Bounds on the spread of a 9a′ hole in HPS

HPS lies in the yz plane, with z pointing from P to S and H on the +y side. It has P–H = 1.46 Å, P–S = 1.95 Å and ∠HPS = 103°. Ĥ is the Coulomb Hamiltonian of 12 electrons (20 more are frozen) in 9 orbitals: 9a′² 10a′² 11a′² 12a′² 3a″² 13a′² of Hartree–Fock (RHF) in cc-pVDZ, and the 3 virtual combinations closest to the STO-3G space. Its rounded integrals define a finite-basis problem, not the continuum one. Energies are in eV, with totals counted from E(RHF) = −738.831 Eh. The Fock levels are 9a′ −27.15 (62% on S), 10a′ −20.33 (47% on P), 11a′ −14.39 (39% on P), 12a′ −12.19 (51% on P), 3a″ −11.00 (63% on S), 13a′ −9.46 (71% on S), 4a″ 1.93 (63% on P), 14a′ 9.79 (57% on P) and 15a′ 10.59 (52% on P). Percentages are uncertified weights of orbitals on atoms and, below, of vectors in excitations i → a of the RHF determinant (only the largest are listed).

ψ is the lowest of 1316 ¹A′ states (in Cs). An electron is suddenly removed from 9a′. Bound the probability F(t) that the ion is left less than t above ψ, from k Lanczos steps on the normalized hole state. Their diagonal and off-diagonal elements a_k and b_k are fixed by its first 2k energy moments (ψ comes from an untimed, verified diagonalization). Bounds are rounded outwards. Widths are taken from the printed bounds; other table entries, intermediate steps and diagnostics use unrounded values.

The 9a′ spin orbital has occupation 0.9968, and its hole spreads over 3080 ²A′ states with mean a₁ = 27.259, against Koopmans' 27.15. The variance, b₁² = 4.588², is 23% 10a′ 3a″ → 4a″, 9.1% 9a′ 10a′ → 14a′ and 8.2% 10a′ 12a′ → 14a′. By Cantelli, F(19) ≤ 4.588²/(4.588² + 8.259²) < 0.237 and F(43) ≥ 15.741²/(4.588² + 15.741²) ≈ 0.921.

With a₂ = 35.970 and b₂ = 10.652, the orthonormal polynomials at t = 31 are p₁ = 3.741/4.588 = 0.8154 and p₂ = (−4.970×0.8154 − 4.588)/10.652 = −0.8112. So a line at 31 can hold at most 1/(1 + 0.8154² + 0.8112²) ≈ 0.431. It does so when the Lanczos matrix is extended to 3×3 with the diagonal element 31 − 10.652×0.8154/(−0.8112) ≈ 41.7, which gives the rounded weights 0.5542 at 23.7, 0.4305 at 31 and 0.0153 at 50.2. By the Chebyshev–Markov–Stieltjes inequalities, its weight below t, without and with that line, encloses the true one: F(31) is in [0.554, 0.985]. No gap is needed.

The chain goes on with (a, b) = (40.9, 15.5), (48.0, 21.5), …, and 32 steps take 240 ms. The table bounds F(t), and its last row the most that any cell of a fine partition of the energy axis can hold:
t | k = 1 | k = 2 | k = 4 | k = 8 | k = 16 | k = 32
19 | [0, 0.237] | [0, 0.099] | [0, 0.061] | [0, 0.037] | [0.001, 0.020] | [0.002, 0.013]
23 | [0, 0.538] | [0, 0.426] | [0, 0.405] | [0.002, 0.352] | [0.009, 0.305] | [0.020, 0.274]
25 | [0, 0.806] | [0, 0.802] | [0.017, 0.720] | [0.047, 0.655] | [0.103, 0.563] | [0.213, 0.413]
27 | [0, 0.997] | [0.074, 0.945] | [0.141, 0.909] | [0.224, 0.855] | [0.273, 0.812] | [0.321, 0.753]
29 | [0.125, 1] | [0.347, 0.971] | [0.384, 0.960] | [0.452, 0.939] | [0.535, 0.913] | [0.672, 0.869]
31 | [0.399, 1] | [0.554, 0.985] | [0.604, 0.975] | [0.669, 0.961] | [0.740, 0.941] | [0.803, 0.911]
35 | [0.739, 1] | [0.759, 1] | [0.824, 0.991] | [0.862, 0.982] | [0.886, 0.973] | [0.914, 0.959]
43 | [0.921, 1] | [0.937, 1] | [0.952, 1] | [0.963, 0.998] | [0.972, 0.996] | [0.979, 0.993]
any one line | ≤ 1 | ≤ 0.92 | ≤ 0.79 | ≤ 0.65 | ≤ 0.55 | ≤ 0.44

Diagonalization (uncertified) finds the main lines 0.078 at 22.71 (48% 3a″² → 14a′), 0.066 at 26.35 (11% 12a′² → 15a′), 0.082 at 27.57 (12% 11a′ 3a″ 13a′ → 4a″ 14a′) and 0.077 at 27.73 (14% 11a′ 3a″ 13a′ → 4a″ 14a′). The widest interval left, at t = 27, is 0.57 eV from the line at 27.57. At k = 32, the moments prove that no state of the ion holds half of the 9a′ hole, so the orbital picture fails for it.

For each hole, the same bounds on F at a window's two ends bound the weight in it:
hole | occupation | a₁ | b₁ | k | heaviest Ritz line | window | weight in it
9a′ | 0.997 | 27.26 | 4.59 | 32 | 0.344 at 28.00 | 26 to 30 | [0.207, 0.632]
10a′ | 0.994 | 20.40 | 4.78 | 32 | 0.475 at 18.04 | 16 to 20 | [0.476, 0.787]
11a′ | 0.990 | 14.62 | 4.30 | 32 | 0.582 at 13.25 | 11 to 15 | [0.793, 0.892]
12a′ | 0.991 | 12.37 | 4.09 | 32 | 0.844 at 11.26 | 9 to 13 | [0.843, 0.849]
3a″ | 0.963 | 11.70 | 3.17 | 32 | 0.961 at 11.17 | 9 to 13 | [0.961, 0.962]
13a′ | 0.993 | 9.65 | 4.06 | 32 | 0.946 at 8.78 | 7 to 11 | [0.945, 0.946]